A one-dimensional mixture of three Bose gases and one Fermi gas with contact repulsion

Spinless particles fill an infinite line, with ħ = 1, total density 1 and pair potentials λc δ(x − x′). We bound the ground-state energy per particle, E, at λ = 0.02, 0.2, 0.5 and 2.

Species | Density | Mass | c with A | c with B | c with C | c with D
A (boson) | 0.1 | 1 | 3 | 3 | 2 | 0
B (boson) | 0.3 | 1 | 3 | 3 | 2 | 3
C (boson) | 0.4 | 1 | 2 | 2 | 8 | 3
D (fermion) | 0.2 | 1 | 0 | 3 | 3 | –

Bounds on E and e(γ) are rounded outwards (lower ones down, upper ones up). Gaps come from the printed numbers.

A Lieb–Liniger gas of density n, inverse mass μ and coupling g has the energy density μn³e(γ)/2, with γ = g/(μn). Here e rises from γ at weak coupling to π²/3, and is enclosed from its integral equation, at the unrounded γ. The lowest state of any symmetry is bosonic, so this is a lower bound for any set of species that share μ and g. Split H into such pieces, where the μ's of those that hold a species add to at most its 1/mass, and the g's of those that hold a pair to at most its λc. The pieces' energies add to a lower bound. Like fermions never meet, so their coupling counts as ∞.

λ | Piece | n | μ | g | γ | e(γ) ≥ | Energy
0.02 | BCD | 0.9 | 0.12 | 0.04 | 0.370 | 0.2835 | 0.01240
0.02 | AB | 0.4 | 0.63 | 0.02 | 0.0794 | 0.07028 | 0.00142
0.02 | AC | 0.5 | 0.369 | 0.04 | 0.217 | 0.1769 | 0.00408
0.02 | CD | 0.6 | 0.037 | 0.02 | 0.901 | 0.5896 | 0.00236
0.02 | C | 0.4 | 0.474 | 0.06 | 0.316 | 0.2473 | 0.00375
0.02 | D | 0.2 | 0.843 | ∞ | ∞ | 3.289 | 0.01109
So E ≥ 0.0351. Unused coupling: AB 0.04, BD 0.02.
0.2 | BCD | 0.9 | 0.44 | 0.4 | 1.01 | 0.6440 | 0.1033
0.2 | AB | 0.4 | 0.33 | 0.042 | 0.318 | 0.2485 | 0.0026
0.2 | AC | 0.5 | 0.23 | 0.4 | 3.48 | 1.470 | 0.0211
0.2 | BD | 0.5 | 0.23 | 0.158 | 1.37 | 0.8097 | 0.0116
0.2 | CD | 0.6 | 0.13 | 0.2 | 2.56 | 1.230 | 0.0173
0.2 | A | 0.1 | 0.44 | 0.158 | 3.59 | 1.496 | 0.0003
0.2 | C | 0.4 | 0.2 | 0.6 | 7.50 | 2.096 | 0.0134
0.2 | D | 0.2 | 0.2 | ∞ | ∞ | 3.289 | 0.0026
So E ≥ 0.172. Unused coupling: AB 0.558, BD 0.042.
0.5 | BCD | 0.9 | 0.56 | 1 | 1.98 | 1.044 | 0.2131
0.5 | AB | 0.4 | 0.14 | 0.075 | 1.34 | 0.7949 | 0.0036
0.5 | AC | 0.5 | 0.23 | 1 | 8.70 | 2.209 | 0.0318
0.5 | BD | 0.5 | 0.298 | 0.425 | 2.85 | 1.312 | 0.0244
0.5 | CD | 0.6 | 0.137 | 0.5 | 6.08 | 1.929 | 0.0285
0.5 | A | 0.1 | 0.63 | 0.425 | 6.75 | 2.013 | 0.0006
0.5 | C | 0.4 | 0.073 | 1.5 | 51.4 | 3.048 | 0.0071
0.5 | D | 0.2 | 0.005 | ∞ | ∞ | 3.289 | 0.0001
So E ≥ 0.309. Unused coupling: AB 1.425, BD 0.075.
2 | BCD | 0.9 | 0.84 | 4 | 5.29 | 1.815 | 0.5557
2 | AB | 0.4 | 0.11 | 1.1 | 25.0 | 2.823 | 0.0099
2 | AC | 0.5 | 0.054 | 3.2 | 119 | 3.181 | 0.0107
2 | BD | 0.5 | 0.05 | 0.9 | 36.0 | 2.953 | 0.0092
2 | CD | 0.6 | 0.106 | 2 | 31.4 | 2.909 | 0.0333
2 | A | 0.1 | 0.836 | 1.7 | 20.3 | 2.732 | 0.0011
2 | D | 0.2 | 0.004 | ∞ | ∞ | 3.289 | 0.0001
So E ≥ 0.620. Unused coupling: AB 4.9, AC 0.8, BD 1.1, CC 6.8.

From above, a group of species shares one Lieb–Liniger wavefunction, with μ averaged over its particles and g over its pairs. Groups that overlap are independent, and add the mean field λc n n′ for each two of their species. Separate domains divide the line; n is then the density inside one, and its energy is weighted by its share.

λ | Group | Domain (share) | n | μ | g | γ | e(γ) ≤ | Energy
0.02 | AB | 1 (1) | 0.4 | 1 | 0.06 | 0.150 | 0.1269 | 0.00406
0.02 | C | 1 (1) | 0.4 | 1 | 0.16 | 0.400 | 0.3030 | 0.00970
0.02 | D | 1 (1) | 0.2 | 1 | ∞ | ∞ | 3.290 | 0.01316
Mean field adds 0.01480, so E ≤ 0.0418.
0.2 | AB | 1 (1) | 0.4 | 1 | 0.6 | 1.50 | 0.8624 | 0.0276
0.2 | C | 1 (1) | 0.4 | 1 | 1.6 | 4.00 | 1.585 | 0.0507
0.2 | D | 1 (1) | 0.2 | 1 | ∞ | ∞ | 3.290 | 0.0132
Mean field adds 0.1480, so E ≤ 0.240.
0.5 | A | 1 (0.34) | 5/17 | 1 | 1.5 | 5.10 | 1.786 | 0.0077
0.5 | D | 1 (0.34) | 10/17 | 1 | ∞ | ∞ | 3.290 | 0.1138
0.5 | B | 2 (0.66) | 5/11 | 1 | 1.5 | 3.30 | 1.428 | 0.0443
0.5 | C | 2 (0.66) | 20/33 | 1 | 4 | 6.60 | 1.996 | 0.1466
Mean field adds 0.1818, so E ≤ 0.495.
2 | A | 1 (0.26) | 5/13 | 1 | 6 | 15.6 | 2.595 | 0.0192
2 | D | 1 (0.26) | 10/13 | 1 | ∞ | ∞ | 3.290 | 0.1947
2 | BC | 2 (0.74) | 35/37 | 1 | 58/7 | 8.76 | 2.215 | 0.6937
So E ≤ 0.908.

Method | λ = 0.02 | λ = 0.2 | λ = 0.5 | λ = 2
E ≥, pieces of one species (0.03 s per λ) | 0.0252 | 0.078 | 0.112 | 0.146
E ≥, pieces of up to two species (0.09 s) | 0.0337 | 0.150 | 0.251 | 0.421
E ≥, pieces of up to three species (0.1 s) | 0.0351 | 0.172 | 0.309 | 0.620
E ≥, pieces of up to four species (0.1 s) | 0.0351 | 0.172 | 0.309 | 0.620
E ≤, all independent | 0.0419 | 0.246 | 0.528 | 1.807
E ≤, one group | 1.6450 | 1.645 | 1.645 | 1.645
E ≤, all apart | 0.1095 | 0.435 | 0.711 | 1.200
E ≤, best grouping | 0.0418 | 0.240 | 0.495 | 0.908
best gap/upper bound | 16% | 28% | 38% | 32%